Grand potential of free fermions on a three-dimensional net with coordination 2 and 6 at T = 1/2

The infinite net has sites A, B and C in each cell (r₁,r₂,r₃). The bonds are A–A(0,1,0), A–A(0,0,1), A–B, A–C(−1,0,0), B–C, C–C(0,1,0), C–C(0,0,1) and their translates, where a bare letter means cell 0. Spinless fermions hop with the one-particle matrix h, whose elements are −1 on every bond, at zero chemical potential. With Boltzmann's constant 1, bound W = −T ln 2 − Ω, where Ω is the grand potential per site.

Bounds are rounded outwards (lower ones down, upper ones up), and the gaps between them come from the printed numbers.

Over h's eigenvalues ε, Ω = ⟨ε⟩/2 − T⟨ln 2cosh(ε/2T)⟩. So W is the mean of g(x) = (1/2) ln cosh(√x) over the spectrum of x = h². As a sum of T ln(1 + x/ν²) over Matsubara frequencies ν, g has derivatives of alternating sign. The absolute entries of h map the site weights (2, 1, 2) to (11, 4, 11), at most 11/2 times as much, so x ≤ 121/4.

Summing the squares in a row of hᵏ gives the diagonal of h²ᵏ.
At A and C, h²: 6×1² = 6; h⁴: 6² + 8×2² + 10×1² = 78; h⁶: 15² + 4×14² + 7² + 4×6² + 12×3² + 12×2² + 10×1² = 1368; h⁸: 78² + 4×46² + 4×42² + 4×25² + 6×16² + 8×12² + 12×6² + 12×4² + 24×3² + 10×1² = 27642.
At B, h²: 2×1² = 2; h⁴: 2² + 10×1² = 14; h⁶: 2×7² + 20×2² + 10×1² = 188; h⁸: 10×16² + 14² + 8×6² + 4×4² + 24×3² + 12×2² + 10×1² = 3382.

For k = 0, 1, …, the moments mₖ = ⟨xᵏ⟩ begin 1, 14/3, 170/3, 2924/3, 58666/3, 425268, 29118164/3, 228787720. The means of (121/4 − x)xᵏ begin 307/12, 169/2, 1479/2, 29785/3, 997685/6, 9474907/3.

A Gauss, Radau or Lobatto rule replaces the spectrum by a few weighted nodes with the same moments up to order K, fixing none, one or both ends of x's range as nodes. The others are the roots of a polynomial that is orthogonal under the weight which vanishes at those ends. The rule integrates a Hermite interpolant of g, whose remainder has one sign, so rules with a node at 0 give lower bounds and the others upper bounds.
K = 1: Lobatto gives (307/363) g(0) + (56/363) g(121/4), so W ≥ 0.370.
   Gauss gives g(14/3), so W ≤ 0.741.
K = 2: Radau gives (157/255) g(0) + (98/255) g(85/7), so W ≥ 0.536.
   Radau gives 0.9494 g(1014/307) + 0.05061 g(121/4) ≈ 0.546 + 0.122, so W ≤ 0.668.
K = 3: Lobatto gives 0.52654 g(0) + 0.44912 g(1479/169) + 0.024336 g(121/4) ≈ 0 + 0.509 + 0.058, so W ≥ 0.567.
   Gauss, from the roots of 157x² − 3196x + 6018, gives 0.84112 g(2.0995) + 0.1589 g(18.26) ≈ 0.3404 + 0.2844, so W ≤ 0.625.
K = 4: Radau, from the roots of 3009x² − 81061x + 355861, gives 0.4161 g(0) + 0.4931 g(5.522) + 0.09076 g(21.42) ≈ 0 + 0.4107 + 0.1786, so W ≥ 0.589.
   Radau, from the roots of 848061x² − 13788872x + 21030042, gives 0.7847 g(1.704) + 0.2028 g(14.56) + 0.01247 g(121/4) ≈ 0.268 + 0.317 + 0.030, so W ≤ 0.615.
K = 5: Lobatto, from the roots of x² − 22.968x + 83.513, gives 0.3702 g(0) + 0.5052 g(4.529) + 0.1178 g(18.44) + 0.006839 g(121/4) ≈ 0 + 0.366 + 0.212 + 0.016, so W ≥ 0.594.
   Gauss, from the roots of 444259x³ − 15200662x² + 118344339x − 123907174, gives 0.6888 g(1.236) + 0.2523 g(9.686) + 0.05887 g(23.29) ≈ 0.180 + 0.305 + 0.122, so W ≤ 0.607.

Gaps are relative to the last row's midpoint, W ≈ 0.602, and some odd K are skipped.
K | W ≥ | W ≤ | gap/W
6 | 0.5987 | 0.6046 | 0.98%
7 | 0.6000 | 0.6030 | 0.50%
8 | 0.6009 | 0.6025 | 0.27%
10 | 0.60153 | 0.60192 | 0.065%
12 | 0.60168 | 0.60179 | 0.018%
14 | 0.601722 | 0.601750 | 0.0047%
These rules and 14 exact moments took 0.3 s. The high-temperature series begins 7/6 − 85/36 + 1462/135 − 498661/7560 ≈ −56.33, with growing terms. Over a range of T, K = 8 gives:
T | W ≥ | W ≤
2 | 0.262529 | 0.262530
1 | 0.431543 | 0.431559
1/2 | 0.6009 | 0.6025
1/4 | 0.721 | 0.735
1/8 | 0.787 | 0.817

Now reverse the hopping's sign on the A–A(0,1,0) bonds.
At A and C, h²: 6×1² = 6; h⁴: 6² + 6×2² + 10×1² = 70; h⁶: 2×14² + 2×12² + 11² + 7² + 10×3² + 8×2² + 12×1² = 984.
At B, h²: 2×1² = 2; h⁴: 2² + 10×1² = 14; h⁶: 2×7² + 14×2² + 10×1² = 164.
The moments become 1, 14/3, 154/3, 2132/3, 32458/3, 522404/3, …, first differing at m₂. With the same K for both models, it takes K = 7 to prove that this lowers Ω, by W ≥ 0.6032 against the old bound, W ≤ 0.6030.